Casimir inequalities for a spin-(1, ½, 1, ½, ½) Heisenberg branched chain with five sites and two pendant spins per cell

Each cell n ∈ ℤ has spins aₙ, bₙ, cₙ, dₙ and fₙ of lengths 1, ½, 1, ½ and ½ (ħ = 1), and

H = Σₙ [aₙ·bₙ + aₙ·cₙ + cₙ·aₙ₊₁ + cₙ·dₙ + dₙ·fₙ].

Bound the ground-state energy per cell, e, in exact rationals by adding angular momenta.

Bounds and percentage ranges are rounded outwards (lower ends down, upper ends up). The gap and percentages come from the printed bounds.

Averaged over n, let x = ⟨aₙ·bₙ⟩, y = ⟨aₙ·cₙ + cₙ·aₙ₊₁⟩/2, z = ⟨cₙ·dₙ⟩ and u = ⟨dₙ·fₙ⟩, so that e = x + 2y + z + u. A block here is two groups of spins, with one coupling inside each and one between them. The pairs in a group of total length A add up to [A(A + 1) − Σs(s + 1)]/2, and groups of lengths A ≥ B have a scalar product in [−B(A + 1), AB]. A block's lowest level, averaged over its images under the lattice's symmetries, is a linear inequality on the means, and a linear program combines these.

Single bonds give x ≥ −1, y ≥ −2, z ≥ −1 and u ≥ −3/4, so e ≥ −1 − 4 − 1 − 3/4 = −27/4 = −6.75.

Blocks of three spins:
- c₁·(a₁ + a₂) ≥ −1×(2 + 1), so y ≥ −3/2 (the last optimum had −2).
- d₁·(c₁ + f₁) ≥ −½×(3/2 + 1), so z + u ≥ −5/4 (was −7/4).
Then e = x + 2y + (z + u) ≥ −1 − 3 − 5/4 = −21/4 = −5.25. An optimal point is x = −1, y = −3/2, z = −1, u = −1/4.

Blocks of four spins:
- a₂·(c₁ + b₂ + c₂) ≥ −1×(5/2 + 1), so x + 2y ≥ −7/2 (was −4).
Then e = (x + 2y) + (z + u) ≥ −7/2 − 5/4 = −19/4 = −4.75. An optimal point is x = −1, y = −5/4, z = −1, u = −1/4. Such blocks of five or six gain nothing in x, y, z and u alone.

All two-group blocks of up to six among seven consecutive spins (ordered a₁, b₁, c₁, d₁, f₁, a₂, …), with 21 unknowns, stay at −19/4.

From above, take products of blocks in which two groups at full length are coupled to their least total spin. The projection theorem gives the moments, and a bond between blocks has their product. Periods of 1 and 2 cells were searched.
- Single spins, repeated every cell: point a₁, d₁ up and b₁, c₁, f₁ down. Then x = −1/2, y = −1, z = −1/2 and u = −1/4, so e ≤ −13/4 = −3.25.
- Pairs: nothing lower was found.
- Up to five spins, repeated every two cells: couple a₁ + d₁ + a₂ (spin 5/2) with c₁ to total spin 3/2, pointing up, so that, for example, ⟨c₁·d₁⟩ = −7/10, ⟨a₁·c₁⟩ = −7/5, ⟨dᶻ₁⟩ = 21/50, ⟨aᶻ₁⟩ = 21/25 and ⟨cᶻ₁⟩ = −3/5; couple c₂ + f₂ (spin 3/2) with d₂ to total spin 1, pointing down, so that ⟨c₂·d₂⟩ = −5/6, ⟨d₂·f₂⟩ = −5/12, ⟨cᶻ₂⟩ = −5/6, ⟨fᶻ₂⟩ = −5/12 and ⟨dᶻ₂⟩ = 1/4; point b₁, f₁, b₂ down. Then x = −21/50, y = (−2×7/5 − 2×7/10)/4 = −21/20, z = (−7/10 − 5/6)/2 = −23/30 and u = (−21/100 − 5/12)/2 = −47/150, so e ≤ −18/5 = −3.6.

Numerically, locally translation-invariant density matrices on 9 spins certify e ≥ −4.547 (1 s for the best cluster tried), and a matrix-product state of bond dimension 32 certifies e ≤ −4.415 (0.9 s). The gap between the rational bounds −19/4 and −18/5 is 1.15, about 26% of |e| ≈ 4.415. By the numerical bounds, the rational lower bound's own error is 17 to 30% of that gap.

The matrix-product state has x = −0.798, y = −1.234, z = −0.598 and u = −0.552 (uncertified). Its excess over −19/4, which includes its own error, is the sum of each inequality's slack times its multiplier:

inequality | slack | multiplier | product
x + 2y ≥ −7/2 | 0.234 | 1 | 0.234
z + u ≥ −5/4 | 0.100 | 1 | 0.100

These products, from the rounded means, add up to 0.334.

With coupling J on the u bonds, e = x + 2y + z + Ju. The inequalities above give:

J | optimal x, y, z, u | e ≥
0 to 1 | −1, −5/4, −1, −1/4 | −9/2 − (1/4)J
1 to 4 | −1, −5/4, −1/2, −3/4 | −4 − (3/4)J